Particular solutions in a convex hexagon

The vertices are A(1, 0), B(6, 0), C(7, 4), D(6, 6), E(0, 4) and F(0, 1), anticlockwise. Enclose the lowest eigenvalues of the continuum −∇² with hard walls.

Bounds are rounded outwards (lower ones down, upper ones up), and the relative error ε is rounded up.

In polar coordinates about a corner, with θ = 0 on the next side and continuous across the polygon, write [ν] = J_ν(0.787r) sin νθ. If ν is a multiple of 180°/angle, this vanishes on both adjacent sides. The sum u of the terms below solves −∇²u = 0.787²u exactly, and is fitted to be small on the walls. Every fit starts from an accurate finite-element estimate of the level.

corner | angle | terms | r, θ at (3.5, 2.5) | value there
A | 135° | 0.82[4/3] + 3.07[8/3] | 3.536, 45.0° | 1.2617
B | 104.04° | −1.45[1.730] + 1.91[3.460] | 3.536, 59.0° | −0.8589
C | 139.40° | 0.64[1.291] − 3.18[2.583] − 4.46[3.874] | 3.808, 86.6° | 1.4055
D | 98.13° | −4.07[1.834] − 2.6[3.669] | 4.301, 36.0° | −2.1711
E | 108.43° | 1.74[1.660] − 1.23[3.320] | 3.808, 66.8° | 1.0008
F | 135° | 0.77[4/3] − 0.94[8/3] | 3.808, 68.2° | 0.3568

side | u at its midpoint, corner by corner | proved bound on its size along the side
AB | −0.129 + 0.256 − 0.039 − 0.097 = −0.009 | 0.026
BC | 0.885 − 0.633 + 0.083 − 0.336 = −0.001 | 0.026
CD | −0.121 + 0.231 + 0.176 − 0.250 = 0.036 | 0.037
DE | −0.031 + 0.223 − 0.703 + 0.493 = −0.018 | 0.035
EF | −0.3465 − 0.6503 + 1.4321 − 0.4284 = 0.0069 | 0.016
FA | −0.2746 − 0.0090 + 0.1912 + 0.0917 = −0.0007 | 0.0057

On the disc of radius 2.5 about (3.5, 2.5), the angular mean of u is 0.995 J₀(0.787r), whose square integrates to 0.995²π×2.5²(J₀² + J₁²), with J₀ = 0.243 and J₁ = 0.579 at the rim. So ‖u‖ ≥ 2.76. Then ε = (wall maximum)√area/‖u‖ ≤ 0.037√32.5/2.76 ≤ 0.077, and Moler–Payne puts a level between 0.787²/(1 ± ε), in [0.575, 0.672]. It is λ₁, since finite elements prove λ₂ ≥ 1.28. Longer sums, with the wavenumber refitted, give:

terms | relative error ε | lower | upper | time
16 | 0.046 | 0.593 | 0.651 | 0.1 s
24 | 0.0040 | 0.6189 | 0.6240 | 0.2 s
32 | 0.00027 | 0.62130 | 0.62164 | 0.2 s
40 | 1.4×10⁻⁵ | 0.621459 | 0.621477 | 0.3 s
48 | 8.9×10⁻⁷ | 0.6214674 | 0.6214686 | 0.3 s

With one corner left out and all 32 terms placed at the others, ε is 0.016 without C (ν = 1.291), 0.013 without F (ν = 4/3), 0.012 without A (ν = 4/3), 0.0058 without E (ν = 1.660), 0.0048 without B (ν = 1.730) and 0.0016 without D (ν = 1.834).

Higher levels are enclosed in the same way, and numbered by finite-element bounds on their neighbours.

level | the one before ≤ | the next ≥ | ε, 48 terms | enclosure
2 | 0.622 | 1.76 | 5.3×10⁻⁶ | 1.293883 to 1.293897
3 | 1.30 | 2.29 | 4.2×10⁻⁶ | 1.780230 to 1.780246
4 | 1.79 | 2.65 | 1.9×10⁻⁵ | 2.321724 to 2.321813